Delsarte–Yudin bounds for 62 pure states on ℂP² with the Yukawa repulsion exp(−4r)/r

N = 62 pure states of a system with 3 levels act as classical particles. Unit vectors x and y have the distance r = √(1 − |⟨x,y⟩|²). The energy E sums exp(−4r)/r over all 1891 pairs, and E₀ is its minimum.

Bounds are rounded outwards (lower ones down, upper ones up). Gaps come from the printed bounds, and shares of the gap are rounded so that they add up.

Write exp(−4r)/r as f(t), with t = |⟨x,y⟩|². The zonal polynomials of ℂP² are P₁ = (3t − 1)/2, P₂ = (10t² − 8t + 1)/3, P₃ = (35t³ − 45t² + 15t − 1)/4, P₄ = (126t⁴ − 224t³ + 126t² − 24t + 1)/5, P₅ = (462t⁵ − 1050t⁴ + 840t³ − 280t² + 35t − 1)/6, P₆ = (1716t⁶ − 4752t⁵ + 4950t⁴ − 2400t³ + 540t² − 48t + 1)/7, … By the addition theorem, each structure factor S_k = 1 + (1/31) Σ_pairs P_k(t) is a sum of squares. For h = Σ c_k P_k,
E = 1922 c₀ − 31 h(1) + Σ_pairs (f − h) + 31 Σ_(k≥1) c_k S_k,
so E₀ ≥ 1922 c₀ − 31 h(1) if h ≤ f and c₁, c₂, … ≥ 0.

Where should h touch f? The uniform moments are ⟨t^j⟩ = 1/3, 1/6, 1/10, 1/15, 1/21, 1/28, … If S₁ to S_m vanished, a particle's 61 partners would have Σ t^j = 62⟨t^j⟩ − 1 = 59/3, 28/3, 26/5, 47/15, 41/21, 17/14, … up to j = m. Rule m, the Gauss or Radau quadrature for these sums, puts w partners at each root t of a polynomial. As f's derivatives are nonnegative, its Hermite interpolant there is an h ≤ f. Each has c_k ≥ 0, and proves E₀ ≥ 31 Σ w f. The last column is the rule's own 1 + Σ w P_(m+1)(t), which no real configuration can make negative. All entries are calculated from the unrounded t and w.
m | polynomial | t (w) | f(t) | lower bound | S_(m+1)
1 | 183t − 59 | 0.322 (61) | 0.04514 | 85.3 | −10
2 | t(59t − 28) | 0 (19.56), 0.475 (41.44) | 0.01832, 0.07595 | 108.6 | −6.7
3 | 265t² − 194t + 22 | 0.140 (36.39), 0.592 (24.61) | 0.02643, 0.1215 | 122.51 | −2.6
4 | t(110t² − 95t + 16) | 0 (8.4), 0.229 (33.83), 0.634 (18.77) | 0.01832, 0.03400, 0.1472 | 126.11 | −0.21
5 | 455t³ − 405t² + 75t − 1 | 0.014 (9.98), 0.239 (32.59), 0.637 (18.43) | 0.01899, 0.03499, 0.1488 | 126.236 | 4.5
At m = 6, the rule has a root outside (0, 1). Rule 5 has S₇ = −0.21, S₈ = −0.38, S₉ = 1.7, S₁₀ = 0.96, S₁₁ = 1.3.

For an explicit h of degree 5, round the nodes to 0.01, 0.01, 0.24, 0.24, 0.64, 0.64 (doubled where h is tangent). Calculated unrounded and shown to 6 decimals, f's divided differences are
order 0: 0.018781, 0.018781, 0.035088, 0.035088, 0.151197, 0.151197
order 1: 0.047236, 0.070901, 0.103581, 0.290272, 0.713984
order 2: 0.10289, 0.14209, 0.466727, 1.05928
order 3: 0.170434, 0.515297, 1.481383
order 4: 0.547402, 1.533469
order 5: 1.565186
h = 0.018781 + 0.047236(t − 0.01) + 0.10289(t − 0.01)² + 0.170434(t − 0.01)²(t − 0.24) + 0.547402(t − 0.01)²(t − 0.24)² + 1.565186(t − 0.01)²(t − 0.24)²(t − 0.64)
= 0.018312 + 0.046567t + 0.026123t² + 0.502929t³ − 1.23691t⁴ + 1.565186t⁵
= 0.080553 + 0.241849 P₁ + 0.283725 P₂ + 0.203677 P₃ + 0.092077 P₄ + 0.020327 P₅.
Here f − h = (t − 0.01)²(t − 0.24)²(t − 0.64)² f⁽⁶⁾(ξ)/720 ≥ 0, h(1) = 0.922208 and E₀ ≥ 126.23.

Rule 5 violates S₇ ≥ 0. Linear programs go further, with h ≤ f proved in interval arithmetic.
degree | k > 5 held at S_k ≈ 0 | nearest shells t (w) with w ≥ 0.01, uncertified | lower bound | next S_k ≤ −0.002 (k ≤ 20) | seconds
7 | 7 | 0.018 (10.37), 0.241 (32.29), 0.637 (18.35) | 126.266 | S₈ = −0.55 | 0.05
8 | 7, 8 | 0.092 (7.36), 0.255 (29.23), 0.639 (18.07) | 126.344 | – | 0.07

The best of 1000 numerical descents has, numerically, 35 kinds of site, with t from 0.0002 to 0.717. Its verified energy gives 126.344 ≤ E₀ ≤ 127.210. Random positions average 180.09, so the correlation energy (the amount that the upper bound saves) is 52.88. Relative to the correlation energy, the gap is 79% at degree 1, 35% at 2, 8.9% at 3, 2.1% at 4, 1.8% at 5, 1.8% at 7 and 1.6% at 8.

Of the remaining gap of 0.866, Σ (f − h) supplies 60.5% (all shares are uncertified, and from unrounded values). Here the trial's pairs are assigned to the relaxed optimum's nearest shell in t:
r | partners, relaxed | partners, trial | share of gap
0.601 | 18.1 | 17.71 | 47.2%
0.863 | 29.2 | 26.13 | 12.0%
0.953 | 7.36 | 10.65 | 0.6%
1.000 | 6.33 | 6.52 | 0.7%
The S_k supply 39.5%. Forbidding P_k at degree 8 adds the last column to the relative gap. A 0 means zero within the solvers' tolerance.
k | c_k | relaxed S_k | trial S_k | share of gap | loss
1 | 0.229 | 0 | 8.7×10⁻⁵ | 0.1% | 154%
2 | 0.254 | 0 | 0.0012 | 1.1% | 67%
3 | 0.162 | 0 | 0.0053 | 3.1% | 30%
4 | 0.0537 | 0 | 0.032 | 6.1% | 5.8%
5 | 0 | 0.14 | 0.74 | 0% | 0
6 | 0 | 4.2 | 2.9 | 0% | 0
7 | 0.00928 | 0 | 0.58 | 19.3% | 0.19%
8 | 0.00559 | 0 | 0.49 | 9.8% | 0.15%

No slack term can exceed the gap, so a ground state has every r ≥ 0.24 (by interval bounds on the last f − h; the trial's least is 0.532) and S₁ ≤ 0.866/(31c₁) ≤ 0.13.